Three electrons in a tilted box with two barriers, in one dimension

Three electrons (ħ = m = 1) move in the continuum between hard walls at x = ±4, in the potential v(x) = χ[−1.75, −1.25] + 0.05x + 2χ[1, 2], where χ is 1 on its interval and 0 elsewhere. They have the softened Coulomb repulsion w(r) = 1/√(r² + 1). E is the lowest doublet, and E′ the lowest quartet.

Bounds, including those on w, one-electron levels and Onsager's cost, are rounded outwards (lower ones down, upper ones up). Tabulated gaps and the percentage recovered come from the printed numbers.

The lowest one-electron levels are:
orbital | free wavenumber | energy to first order in v | certified at least
1 | (1/8)π | 0.077 + 0.429 | 0.244
2 | (1/4)π | 0.308 + 0.515 | 0.586
3 | (3/8)π | 0.694 + 0.077 | 0.902
4 | (1/2)π | 1.234 + 0.313 | 1.534
Dropping w gives E ≥ 2 × 0.244 + 0.586 = 1.074, and w ≥ w(8) ≥ 0.124 for each of three pairs raises that to 1.446.

Onsager: w is positive definite, so the three electrons with countercharges 1, 1.1 and 0.7 at −2.5, −0.5 and 2.75 have energy ≥ 0, self-terms included. In place of their repulsion, v gains w(|x + 2.5|) + 1.1w(|x + 0.5|) + 0.7w(|x − 2.75|), at a cost of ½(3 + 1² + 1.1² + 0.7²)w(0) + 1.1w(2) + 0.77w(3.25) + 0.7w(5.25) ≤ 3.700. The new levels give E ≥ 2 × 1.829 + 2.016 − 3.700 = 1.974, recovering 63% of w's effect (about 1.43).

A preliminary trial state gives E ≤ 2.51. Bazley's inequality w ≥ P[P(w + c)⁻¹P]⁻¹P − c holds for any projection P and shift c > 0. If P keeps the orbital products with energy under the cutoff 2.51 + 3c, all others stay at or above 2.51, and a finite matrix gives the bound. Projected singly, the pairs in the orbitals (1,1,2), even or odd under exchange, would trade means for harmonic means:
pair | number | ⟨w⟩ | 1/⟨1/(w + 0.2)⟩ − 0.2
(1,1) even | 1 | 0.663 | 0.597
(1,2) odd | 1.5 | 0.601 − 0.175 ≈ 0.426 | 0.397
(1,2) even | 0.5 | 0.601 + 0.175 ≈ 0.776 | 0.725
First order is about 1.074 + 0.663 + 1.5 × 0.426 + 0.5 × 0.776 ≈ 2.764. The cutoff 3.11 keeps 17 doublets and gives 2.493. The best trial state's main configurations in the first eight orbitals have these uncertified weights.
orbitals | energy | in that matrix's lowest state | in the best trial state
(1,1,3) | 2 × 0.244 + 0.902 = 1.390 | 0.7444 | 0.7448
(1,1,2) | 2 × 0.244 + 0.586 = 1.074 | 0.1745 | 0.1691
(2,2,3) | 2 × 0.586 + 0.902 = 2.074 | 0.0406 | 0.0440
(1,2,3) | 0.244 + 0.586 + 0.902 = 1.732 | 0.0291 | 0.0285
(1,1,4) | 2 × 0.244 + 1.534 = 2.022 | 0.0049 | 0.0049
(1,3,4) | 0.244 + 0.902 + 1.534 = 2.680 | 0.0035 | 0.0037
(1,2,4) | 0.244 + 0.586 + 1.534 = 2.364 | 0.0011 | 0.0011
all others | – | 0.0019 | 0.0039

Rayleigh–Ritz gives upper bounds, and gaps are relative to w's effect, 1.43.
c | cutoff | states | lower | upper | gap | time
0.2 | 3.11 | 17 | 2.493 | 2.505 | 0.84% | 30 ms
0.7 | 4.61 | 42 | 2.4992 | 2.5007 | 0.10% | 30 ms
2 | 8.51 | 131 | 2.50010 | 2.50026 | 0.011% | 40 ms
5 | 17.51 | 467 | 2.500156 | 2.500235 | 0.0055% | 0.13 s
10 | 32.51 | 1292 | 2.500157 | 2.500234 | 0.0054% | 1.3 s
So 2.500157 ≤ E ≤ 2.500234. Even without w, the enclosures of the orbital energies would leave a gap of 5.9×10⁻⁵. The trial state has ⟨Σw⟩ ≈ 1.11 and largest natural occupations 1.892, 1.003, 0.103, 0.001.

The same method encloses the other state.
state | bound without w | main orbitals and weight | lower | upper | minus E
lowest quartet | 1.732 | (1,2,3), 99% | 2.706954 | 2.707022 | [0.206720, 0.206865]

Other repulsions give:
w | E | E′ − E
0.1/√(r² + 1) | [1.24413, 1.24420] | [0.58878, 0.58893]
0.25/√(r² + 1) | [1.49169, 1.49176] | [0.48901, 0.48916]
0.5/√(r² + 1) | [1.88236, 1.88244] | [0.34258, 0.34274]
1.5/√(r² + 1) | [3.03342, 3.03351] | [0.14807, 0.14823]